Eight strictly correlated electrons in a harmonic dot

In the continuous plane, eight electrons have the angle-averaged density ρ of oscillator orbitals of unit length, with four internal states. By radial nodes and angular momentum, the occupations are 4 in (0, 0) and 4 in (0, 1). Pairs at distance d repel with w = 1/d. V is the least mean repulsion of any plan, a joint distribution of the 8 positions with density ρ.

Bounds on V and on integrals are rounded outwards (lower ones down, upper ones up), and percentages come from the printed numbers unless stated otherwise. The tangent's constant term is rounded down.

For a closed-form bound, project each position stereographically to a unit vector X in three dimensions, with r = 0.96 on the equator. Then 1/d = cc′/|X − X′| for c² = 1.92/(0.9216 + r²). By its tangent in |X − X′|² near 1.5², 1/|X − X′| is at least 0.7037 + 0.2963 X·X′. The pair sums are squares of Σc and ΣcX less self-terms, and a mean square is at least the squared mean. With ∫ρc ≥ 7.813, ∫ρc² ≤ 8.060 and |∫ρcX| ≥ 0.55, this gives V ≥ ½[0.7037(7.813² − 8.060) + 0.2963(0.55² − 8.060)] ≥ 17.4.

Upper bounds. The mean number N(r) within r is 1, 2, … at r = 0.502, 0.720, 0.900, 1.07, 1.25, 1.45, 1.73. Cut ρ into 1600 thin annuli of equal weight, deal them into 200 equally likely configurations, optimize each one's angles and rotate it at random. Placing electrons at N(r) = t, 1 + t, 2 + t, … for 0 < t < 1 gives V ≤ 18.9978, the zigzag t, 2 − t, 2 + t, 4 − t, 4 + t, … gives 18.9122, and annealing the deal gives 18.8869 (4 s).

Lower bounds. Suppose w ≥ g = u(r) + u(r′) + Σ_{l≤L} K_l(r, r′) cos lθ at all radii and mutual angles θ, where each kernel K_l is positive semidefinite. Summed over all pairs and self-pairs, its term is a sum of squared multipole moments, which average at least those of ρ (zero for l > 0). So V ≥ 7∫ρu + ½∬ρρK₀ − ½Σ∫ρK_l(r, r). A semidefinite program finds g in 18 radial splines, and interval arithmetic checks it everywhere, lowering it slightly where needed. Gaps to the best plan are relative to its repulsion:
L | unknowns | V ≥ | gap | time | g at r = r′ = 1.1
0 | 171 | 14.0740 | 25% | 5 s | 0.455
1 | 342 | 17.5246 | 7.2% | 8 s | 0.638 + 0.255 cos θ
2 | 513 | 18.5410 | 1.8% | 8 s | 0.739 + 0.393 cos θ + 0.109 cos 2θ
3 | 684 | 18.8232 | 0.34% | 9 s | 0.800 + 0.483 cos θ + 0.174 cos 2θ + 0.047 cos 3θ
4 | 855 | 18.8646 | 0.12% | 13 s | 0.829 + 0.528 cos θ + 0.209 cos 2θ + 0.072 cos 3θ + 0.016 cos 4θ
6 | 1197 | 18.8651 | 0.12% | 13 s | 0.830 + 0.530 cos θ + 0.211 cos 2θ + 0.073 cos 3θ + 0.016 cos 4θ
Terms of g under 0.0005 in size are left out.

So 18.8651 ≤ V ≤ 18.8869. What follows is uncertified. In the best plan, multipole fluctuations account for 11% of the unrounded gap (l = 0), 15% (l = 1), 7% (l = 2) and 6% (l = 3). The rest is any other l, w − g on the plan's pairs, and discretization.

The bound's derivative approximates the Kantorovich potential v = δV/δρ; a trap −v would balance the repulsion. The last three columns are averages over the best plan, for an electron at r and for the count within r:
r | N(r) | ρ | v − v(2.2) | r² × outward force | distance to nearest neighbour | count's variance
0.22 | 0.19 | 1.3 | 3.94 | 0.04 | 0.90 | 0.16
0.39 | 0.61 | 1.3 | 3.77 | 0.20 | 0.94 | 0.24
0.59 | 1.37 | 1.2 | 3.45 | 0.69 | 0.97 | 0.23
0.74 | 2.11 | 1.1 | 3.13 | 1.29 | 0.94 | 0.27
0.88 | 2.88 | 1.0 | 2.78 | 1.96 | 0.95 | 0.46
1 | 3.59 | 0.94 | 2.48 | 2.64 | 0.96 | 0.58
1.1 | 4.17 | 0.84 | 2.21 | 3.21 | 1.0 | 0.28
1.3 | 5.28 | 0.63 | 1.70 | 4.23 | 1.1 | 1.20
1.4 | 5.77 | 0.53 | 1.46 | 4.62 | 1.1 | 0.84
1.6 | 6.59 | 0.35 | 1.01 | 5.24 | 1.2 | 0.30
1.9 | 7.39 | 0.16 | 0.450 | 5.89 | 1.4 | 0.29
2.2 | 7.78 | 0.059 | 0 | 6.46 | 1.6 | 0.17

How closely the rounded series for g follow w at r = r′ = 1.1:
θ | w | L = 1 | L = 2 | L = 4 | L = 6
15° | 3.482 | 0.884 | 1.213 | 1.579 | 1.584
30° | 1.756 | 0.859 | 1.134 | 1.383 | 1.386
45° | 1.188 | 0.818 | 1.017 | 1.135 | 1.137
60° | 0.909 | 0.766 | 0.881 | 0.909 | 0.909
75° | 0.747 | 0.704 | 0.746 | 0.742 | 0.741
90° | 0.643 | 0.638 | 0.630 | 0.636 | 0.635
105° | 0.573 | 0.572 | 0.543 | 0.570 | 0.570
120° | 0.525 | 0.511 | 0.488 | 0.525 | 0.525
150° | 0.471 | 0.417 | 0.453 | 0.468 | 0.469
180° | 0.455 | 0.383 | 0.455 | 0.454 | 0.454

Each program's dual is a relaxed pair distribution. In any plan 8 + 2⟨Σ_{i<j} cos lθ⟩ is a mean square, but these distributions need to keep it nonnegative only for l ≤ L:
l | L = 1 | L = 2 | L = 4 | L = 6 | plan
1 | 0.4 | 0.1 | 0.03 | 0.04 | 0.03
2 | −42 | 2.0 | 1.5 | 1.6 | 1.8
3 | 29 | −30 | 2.7 | 2.8 | 1.2
4 | 45 | 34 | 0.3 | 0.4 | 1.2
5 | −20 | 8 | 6 | 8 | 4
6 | −14 | 29 | 24 | 25 | 23

Some of the plan's configurations, as radii and angles from the outermost, with their repulsion before rounding:
2.4 at 0°, 1.2 at 176°, 1.1 at 117°, 1.1 at 293°, 1.1 at 234°, 1.0 at 58°, 0.73 at 353°, 0.16 at 172°: repulsion 19.2
2.2 at 0°, 1.4 at 177°, 1.2 at 292°, 1.2 at 115°, 1.0 at 55°, 0.99 at 234°, 0.62 at 348°, 0.28 at 162°: repulsion 19.1
2.0 at 0°, 1.6 at 77°, 1.4 at 247°, 1.2 at 179°, 0.95 at 311°, 0.75 at 120°, 0.63 at 29°, 0.35 at 231°: repulsion 18.7
1.9 at 0°, 1.5 at 115°, 1.5 at 286°, 1.3 at 184°, 0.96 at 53°, 0.72 at 240°, 0.59 at 336°, 0.42 at 131°: repulsion 18.8
1.6 at 0°, 1.5 at 73°, 1.5 at 252°, 1.5 at 180°, 0.84 at 307°, 0.82 at 126°, 0.51 at 35°, 0.48 at 217°: repulsion 19.0